Two-sided bounds on the ionization energies of HSBr

HSBr lies in the yz plane, with z pointing from S to Br and H on the +y side. It has S–H = 1.36 Å, S–Br = 2.24 Å and ∠HSBr = 95°. Ĥ is the Coulomb Hamiltonian of 8 electrons (44 more are frozen) in 8 orbitals: 18a′² 6a″² 19a′² 7a″² of Hartree–Fock (RHF) in cc-pVDZ, and the span of their 4 most occupied MP2 natural virtuals. Its rounded integrals define a finite-basis problem, not the continuum one. Energies are in eV, with totals counted from E(RHF) = −2970.489 Eh. The Fock levels are 18a′ −13.53 (51% on Br), 6a″ −12.97 (61% on Br), 19a′ −11.56 (88% on Br), 7a″ −10.14 (59% on S), 20a′ 3.51 (56% on S), 8a″ 17.13, 21a′ 20.18 and 9a″ 20.76. Percentages are uncertified weights of orbitals on atoms and, below, of vectors in excitations i → a of the RHF determinant (only the largest are listed).

ψ is the lowest of 900 ¹A′ states (in Cs). Bound the vertical ionization energies I₁ ≤ I₂ ≤ …, counted within each symmetry, to ²A″ and ²A′ states of HSBr⁺ in the same orbitals, with trial spaces of up to n + 1 holes and n particles (1h, 2h1p, …) and sharp floors under higher levels. Bounds are rounded outwards. Widths are taken from the printed bounds; other table entries, intermediate steps and diagnostics use unrounded values.

As exceptions, the intervals for I + ε and comparisons between bounds come from the printed numbers. In the tables, the Ritz value θ₁ is an upper bound, and so is rounded up.

A converged Temple bound fixes ψ's energy at −1.3871. Counted from there, Ritz values θ_j are upper bounds on I_j. Let W be the Gram matrix of their residuals, with W₁₁ = σ₁². Let β_m be level m + 1, rounded down after an untimed diagonalization and proved by a Cholesky factorization, so that I_(m+1) ≥ β_m. If θ_m < β_m, the eigenvalues of the m×m matrix θ_j δ_jk − W_jk/√((β_m − θ_j)(β_m − θ_k)) are lower bounds on I₁ to I_m (Lehmann; Temple for m = 1).

²A″ has 1176 states, beginning with 94% 7a″ hole, 91% 6a″ hole, 77% 19a′ 7a″ → 20a′ and 84% 19a′ 7a″ → 20a′, and β₁ = 12.46, β₂ = 15.14 and β₃ = 15.91. The bare 7a″ hole has θ = 10.137 + 1.387, and 23% of its variance is from 2h1p terms; its largest part is 15% 18a′ 6a″ → 20a′. At 3h2p, θ₁ = 9.869, θ₂ = 12.531, W₁₁ = 3.927, W₂₂ = 3.922 and |W₁₂| = 1.398. Temple gives I₁ ≥ 9.869 − 3.927/(12.46 − 9.869) ≈ 8.35. For m = 2 the diagonal is 9.869 − 3.927/5.271 = 9.12 and 12.531 − 3.922/2.609 = 11.03, and the coupling 1.398/√(5.271×2.609) = 0.377, so I₁ ≥ 9.05 and I₂ ≥ 11.09.
space | size | ms | θ₁ | σ₁ | I₁ ≥ (m = 1) | I₁ ≥ (m = 2) | I₁ ≥ (m = 3) | I₂ without β₁
1h | 2 | 3 | 11.53 | 7.73 | −52.23 | −60.51 | – | [−4.24, 14.37]
2h1p | 34 | 4 | 10.78 | 6.43 | −13.73 | −8.99 | −429 | [1.87, 13.39]
3h2p | 206 | 6 | 9.87 | 1.98 | 8.35 | 9.05 | −104 | [11.09, 12.54]
4h3p | 588 | 27 | 9.83 | 1.06 | 9.39 | 9.60 | 9.63 | [12.17, 12.48]
5h4p | 970 | 110 | 9.8071 | 0.243 | 9.7848 | 9.7959 | 9.7973 | [12.450, 12.464]
6h5p | 1142 | 170 | 9.8065 | 0.0697 | 9.8046 | 9.8055 | 9.8056 | [12.4615, 12.4631]
At 5h4p, m = 3 is 2.3 times as tight as Temple. At 3h2p, m = 3 is 75 times looser than Temple.

²A′ has 1176 states, beginning with 94% 19a′ hole, 96% 18a′ hole, 82% 7a″² → 20a′ and 98% 6a″ 7a″ → 20a′, and β₁ = 13.83, β₂ = 14.38 and β₃ = 16.41. The bare 19a′ hole has θ = 11.557 + 1.387, and 15% of its variance is from 2h1p terms; its largest part is 14% 18a′ 19a′ 7a″ → 20a′ 8a″. At 3h2p, Temple gives I₁ ≥ 11.440 − 1.647²/(13.83 − 11.440) ≈ 10.30.
space | size | ms | θ₁ | σ₁ | I₁ ≥ (m = 1) | I₁ ≥ (m = 2) | I₁ ≥ (m = 3) | I₂ without β₁
1h | 2 | 3 | 12.95 | 7.18 | −45.21 | – | – | ≤ 14.92
2h1p | 34 | 4 | 12.41 | 6.36 | −16.01 | – | −10.58 | [−4.32, 14.75]
3h2p | 206 | 6 | 11.44 | 1.65 | 10.30 | 10.21 | 0.13 | [10.93, 13.86]
4h3p | 588 | 27 | 11.41 | 1.05 | 10.95 | 11.03 | 11.18 | [13.47, 13.85]
5h4p | 970 | 130 | 11.3944 | 0.124 | 11.3879 | 11.3891 | 11.3912 | [13.8277, 13.8341]
6h5p | 1142 | 170 | 11.3942 | 0.0664 | 11.3923 | 11.3926 | 11.3932 | [13.8327, 13.8339]
At 5h4p, m = 3 is 2.0 times as tight as Temple. At 3h2p, m = 3 is 9.9 times looser than Temple.

The best bounds, including those from β, compare with Koopmans' theorem (ε is the Fock level, as rounded) as follows, for the distinct tabulated levels enclosed to within 2 eV:
state | largest part | I | width/I | Koopmans' −ε | I + ε
1 ²A″ | 94% 7a″ hole | [9.8056, 9.8065] | 0.0092% | 10.14 | [−0.3344, −0.3335]
1 ²A′ | 94% 19a′ hole | [11.3932, 11.3942] | 0.0088% | 11.56 | [−0.1668, −0.1658]
2 ²A″ | 91% 6a″ hole | [12.4615, 12.4631] | 0.013% | 12.97 | [−0.5085, −0.5069]
2 ²A′ | 96% 18a′ hole | [13.8327, 13.8339] | 0.0087% | 13.53 | [0.3027, 0.3039]